Barta and Temple with polynomials for a linear-plus-quadratic potential in a ball

(a) A particle in the unit ball, with ψ = 0 on the boundary, has H = −∇² + V with V = −20r − 2r² (ħ²/2m = 1). E₀ is its lowest energy. Enclose E₀.
(b) As in (a), with V = −20r − 4r².
(c) As in (a), with V = −20r − 20r².

Bounds are rounded outwards (lower ones down, upper ones up), the second level without V is rounded down, and energy variances are rounded up. Gaps and percentages come from the rounded numbers as printed.

(a) The ground state has no node, so work among radial states. Here ∇²ψ = ψ″ + 2ψ′/r, with weight r².

If ψ > 0 inside, Barta's inequality gives E₀ ≥ inf U, where U = Hψ/ψ.

For ψ = (1 − r)(1 + r) = 1 − r², Hψ = 6 − 20r − 2r² + 20r³ + 2r⁴, and
  (1 − r)(1 + r)(U + 7/2) = 19/2 − 20r − 11r²/2 + 20r³ + 2r⁴ = (r − 2/3)²(887/126 + 68r/3 + 2r²) + (1058/63)(r − 85/138)² ≥ 0
so E₀ ≥ −7/2 = −3.5.

Without V the second level of this sector is 4π² > 39. As
  V + 22 = 22 − 20r − 2r² = (1 − r)(22 + 2r) ≥ 0
H's second level is E₁ ≥ 39 − 22 = 17 = ρ. If E₁ ≥ ρ, then (H − E₀)(H − ρ) ≥ 0, so a state of mean energy η < ρ and variance σ² gives Temple's bounds η − σ²/(ρ − η) ≤ E₀ ≤ η.

For ψ = 1 + r − 3r² + r³, (H + 1)ψ = −2/r + 19 − 31r − 25r² + 59r³ − 14r⁴ − 2r⁵. Averaging over the normalized measure, ⟨rⁿ⟩ = 3/(n + 3). Then
  ‖ψ‖² = ⟨1 + 2r − 5r² − 4r³ + 11r⁴ − 6r⁵ + r⁶⟩ = 1 + 3/2 − 3 − 2 + 33/7 − 9/4 + 1/3 = 25/84
  (ψ, (H + 1)ψ) = ⟨−2/r + 17 − 6r − 115r² + 146r³ + 89r⁴ − 218r⁵ + 99r⁶ − 8r⁷ − 2r⁸⟩ = −3 + 17 − 9/2 − 69 + 73 + 267/7 − 327/4 + 33 − 12/5 − 6/11 = −81/1540
  ‖(H + 1)ψ‖² = ⟨4/r² − 76/r + 485 − 1078r − 225r² + 3848r³ − 3557r⁴ − 2158r⁵ + 4305r⁶ − 1552r⁷ − 40r⁸ + 56r⁹ + 4r¹⁰⟩ = 12 − 114 + 485 − 1617/2 − 135 + 1924 − 10671/7 − 3237/4 + 1435 − 2328/5 − 120/11 + 14 + 12/13 = 64773/20020
so η = −1 + (−81/1540)/(25/84) = −1618/1375 and σ² = (64773/20020)/(25/84) − (243/1375)² < 10.9. Thus E₀ ≥ −1618/1375 − 10.9/(17 + 1618/1375) > −1.777.

So −1.777 ≤ E₀ ≤ −1.176, a gap of 5.8% of the kinetic energy (10.4). Numerically (uncertified) E₀ ≈ −1.2243. On the same scale the lower bounds −3.500 and −1.777 miss it by 22% and 5.3%, and the upper by 0.46%.

(b) For ψ = (1 − r)(1 + r) = 1 − r², Hψ = 6 − 20r − 4r² + 20r³ + 4r⁴, and
  (1 − r)(1 + r)(U + 41/9) = 95/9 − 20r − 77r²/9 + 20r³ + 4r⁴ = (r − 2/3)²(211/9 + 76r/3 + 4r²) + 11/81 ≥ 0
so E₀ ≥ −41/9 > −4.56.

As
  V + 24 = 24 − 20r − 4r² = (1 − r)(24 + 4r) ≥ 0
H's second level is E₁ ≥ 39 − 24 = 15 = ρ.

For ψ = 1 + r − 3r² + r³, (H + 2)ψ = −2/r + 20 − 30r − 30r² + 58r³ − 8r⁴ − 4r⁵. Averaging over the normalized measure, ⟨rⁿ⟩ = 3/(n + 3). Then
  ‖ψ‖² = ⟨1 + 2r − 5r² − 4r³ + 11r⁴ − 6r⁵ + r⁶⟩ = 1 + 3/2 − 3 − 2 + 33/7 − 9/4 + 1/3 = 25/84
  (ψ, (H + 2)ψ) = ⟨−2/r + 18 − 4r − 122r² + 138r³ + 110r⁴ − 216r⁵ + 78r⁶ + 4r⁷ − 4r⁸⟩ = −3 + 18 − 3 − 366/5 + 69 + 330/7 − 81 + 26 + 6/5 − 12/11 = 4/77
  ‖(H + 2)ψ‖² = ⟨4/r² − 80/r + 520 − 1080r − 532r² + 4152r³ − 2884r⁴ − 3160r⁵ + 4084r⁶ − 688r⁷ − 400r⁸ + 64r⁹ + 16r¹⁰⟩ = 12 − 120 + 520 − 810 − 1596/5 + 2076 − 1236 − 1185 + 4084/3 − 1032/5 − 1200/11 + 16 + 48/13 = 7153/2145
so η = −2 + (4/77)/(25/84) = −502/275 and σ² = (7153/2145)/(25/84) − (48/275)² < 11.2. Thus E₀ ≥ −502/275 − 11.2/(15 + 502/275) > −2.50.

So −2.50 ≤ E₀ ≤ −1.82, a gap of 6.5% of the kinetic energy (10.5). Numerically (uncertified) E₀ ≈ −1.892. On the same scale the lower bounds −4.56 and −2.50 miss it by 25% and 5.8%, and the upper by 0.69%.

(c) For ψ = (1 − r)(1 + r) = 1 − r², Hψ = 6 − 20r − 20r² + 20r³ + 20r⁴, and
  (1 − r)(1 + r)(U + 101/8) = 149/8 − 20r − 261r²/8 + 20r³ + 20r⁴ = (r − 3/4)²(179/10 + 50r + 20r²) + (529/40)(r − 37/46)² ≥ 0
so E₀ ≥ −101/8 > −12.7.

For ψ = (1 − r)(1 + r + 2r²) = 1 + r² − 2r³, Hψ = −6 + 4r − 20r² − 20r³ + 20r⁴ + 40r⁵, and
  (1 − r)(1 + r + 2r²)(U + 21/2) = 9/2 + 4r − 19r²/2 − 41r³ + 20r⁴ + 40r⁵ = (r − 2/3)²(135/14 + 39r + 220r²/3 + 40r³) + (50/189)(r − 9/10)² ≥ 0
so E₀ ≥ −21/2 = −10.5.

As
  V + 40 = 40 − 20r − 20r² = (1 − r)(40 + 20r) ≥ 0
H's second level is E₁ ≥ 39 − 40 = −1 = ρ.

For ψ = 1 + r − 3r² + r³, (H + 7)ψ = −2/r + 25 − 25r − 61r² + 47r³ + 40r⁴ − 20r⁵. Averaging over the normalized measure, ⟨rⁿ⟩ = 3/(n + 3). Then
  ‖ψ‖² = ⟨1 + 2r − 5r² − 4r³ + 11r⁴ − 6r⁵ + r⁶⟩ = 1 + 3/2 − 3 − 2 + 33/7 − 9/4 + 1/3 = 25/84
  (ψ, (H + 7)ψ) = ⟨−2/r + 23 + 6r − 163r² + 86r³ + 245r⁴ − 182r⁵ − 93r⁶ + 100r⁷ − 20r⁸⟩ = −3 + 23 + 9/2 − 489/5 + 43 + 105 − 273/4 − 31 + 30 − 60/11 = −1/220
  ‖(H + 7)ψ‖² = ⟨4/r² − 100/r + 725 − 1006r − 2613r² + 5240r³ + 3451r⁴ − 8734r⁵ − 1671r⁶ + 6200r⁷ − 280r⁸ − 1600r⁹ + 400r¹⁰⟩ = 12 − 150 + 725 − 1509/2 − 7839/5 + 2620 + 1479 − 13101/4 − 557 + 1860 − 840/11 − 400 + 1200/13 = 21147/2860
so η = −7 + (−1/220)/(25/84) = −9646/1375 and σ² = (21147/2860)/(25/84) − (21/1375)² < 24.9. Thus E₀ ≥ −9646/1375 − 24.9/(−1 + 9646/1375) > −11.2.

So −10.5 ≤ E₀ ≤ −7.0, a gap of 30% of the kinetic energy (11.6). Numerically (uncertified) E₀ ≈ −7.57. On the same scale the lower bounds −12.7, −10.5 and −11.2 miss it by 44%, 25% and 31%, and the upper by 4.9%.